The one-dimensional soft-Coulomb model of H₅⁺

Four electrons on a continuous line repel by w(r) = 1/√(r² + 1), in atomic units. Fixed nuclei of charges 1, 1, 1, 1 and 1 at x = −6, −3.5, 0.5, 4.5 and 6 attract each with v(x) = −1/√((x + 6)² + 1) − 1/√((x + 3.5)² + 1) − 1/√((x − 0.5)² + 1) − 1/√((x − 4.5)² + 1) − 1/√((x − 6)² + 1). E is the lowest singlet, and E′ the lowest triplet. Nuclear repulsion is not included.

Bounds, including those on v and orbital energies, are rounded outwards (lower ones down, upper ones up). Gaps come from the printed numbers.

Cutting the line at ±15 with Neumann conditions can only lower E, and v ≥ −0.376 outside. With one, two, three or four electrons out there, their repulsion dropped and the rest bounded as below, the energy is at least −4.358 − 0.376 = −4.734, −3.262 − 2 × 0.376 = −4.014, −1.770 − 3 × 0.376 = −2.898 or −4 × 0.376 = −1.504. So a lower bound for |x| < 15 holds on the whole line, up to −4.734.

At the nuclei, v(−6) = −1 − 1/√7.25 − 1/√43.25 − 1/√111.25 − 1/√145 = −1.701, v(−3.5) = −1/√7.25 − 1 − 1/√17 − 1/√65 − 1/√91.25 = −1.843, v(0.5) = −1/√43.25 − 1/√17 − 1 − 1/√17 − 1/√31.25 = −1.816, v(4.5) = −1/√111.25 − 1/√65 − 1/√17 − 1 − 1/√3.25 = −2.016 and v(6) = −1/√145 − 1/√91.25 − 1/√31.25 − 1/√3.25 − 1 = −1.921. Inside the cuts, orbitals 1 to 6 have energies of at least −1.770, −1.613, −1.515, −1.303, −1.215, −0.982. Dropping w gives E ≥ −2 × 1.770 − 2 × 1.613 = −6.766.

A preliminary trial state gives E ≤ −5.13. Bazley's inequality w ≥ P[P(w + c)⁻¹P]⁻¹P − c holds for any projection P and shift c > 0. If P keeps the orbital products with energy under the cutoff −5.13 + 6c, all others stay at or above −5.13, and a finite matrix gives the bound. Projected singly, the pairs in the orbitals (1,1,2,2), even or odd under exchange, would trade means for harmonic means:
pair | number | ⟨w⟩ | 1/⟨1/(w + 0.05)⟩ − 0.05
(1,1) even | 1 | 0.688 | 0.598
(1,2) odd | 3 | 0.135 − 0.004 ≈ 0.131 | 0.121
(1,2) even | 1 | 0.135 + 0.004 ≈ 0.139 | 0.123
(2,2) even | 1 | 0.556 | 0.424
First order is about −6.766 + 0.688 + 3 × 0.131 + 0.139 + 0.556 ≈ −4.990. The cutoff −4.83 keeps 307 singlets and gives −5.157. The best trial state's main configurations in the first eight orbitals have these uncertified weights.
orbitals | energy | in that matrix's lowest state | in the best trial state
(1,1,2,2) | −2 × 1.770 − 2 × 1.613 = −6.766 | 0.7128 | 0.6993
(1,1,3,3) | −2 × 1.770 − 2 × 1.515 = −6.570 | 0.0527 | 0.0510
(1,1,2,5) | −2 × 1.770 − 1.613 − 1.215 = −6.368 | 0.0420 | 0.0415
(1,1,3,4) | −2 × 1.770 − 1.515 − 1.303 = −6.358 | 0.0279 | 0.0272
(1,2,2,3) | −1.770 − 2 × 1.613 − 1.515 = −6.511 | 0.0226 | 0.0272
(1,1,2,6) | −2 × 1.770 − 1.613 − 0.982 = −6.135 | 0.0195 | 0.0201
(1,2,2,6) | −1.770 − 2 × 1.613 − 0.982 = −5.978 | 0.0128 | 0.0145
all others | – | 0.1097 | 0.1192

Rayleigh–Ritz with walls at ±15 gives upper bounds, and gaps are relative to w's effect, 1.62.
c | cutoff | Neumann states | lower | upper | gap | time
0.05 | −4.83 | 307 | −5.1564 | −5.1469 | 0.59% | 0.16 s
0.2 | −3.93 | 1144 | −5.1516 | −5.1486 | 0.19% | 0.70 s
So −5.1516 ≤ E ≤ −5.1486. Removing electrons in turn (the least spin is lowest, by Lieb–Mattis) leaves H₅²⁺ in [−4.35722, −4.35701], costing 0.79138 to 0.79459, then H₅³⁺ in [−3.26149, −3.26148], costing 1.09552 to 1.09574, then H₅⁴⁺ in [−1.76940, −1.76939], costing 1.49208 to 1.49210.

The same method encloses the other state.
state | bound without w (inside the cuts) | main orbitals and weight | lower | upper | minus E
lowest triplet | −6.668 | (1,1,2,3), 75% | −5.1151 | −5.1118 | [0.0335, 0.0398]

Moving the five nuclei gives:
spacings | nuclear repulsion | that plus E | E′ − E
1.5, 3, 3, 0.5 | 3.1459 | [−2.9555, −2.9508] | [0.1367, 0.1482]
2, 3.5, 3.5, 1 | 2.5750 | [−3.0144, −3.0091] | [0.0671, 0.0810]
2.5, 4, 4, 1.5 | 2.14868 | [−3.0030, −2.9999] | [0.0335, 0.0398]
3, 4.5, 4.5, 2 | 1.8368 | [−2.9509, −2.9466] | [0.0113, 0.0234]
4, 5.5, 5.5, 3 | 1.4218 | [−2.8305, −2.8290] | [0.0050, 0.0082]
So along this path the total has a local minimum between (1.5, 3, 3, 0.5) and (2.5, 4, 4, 1.5).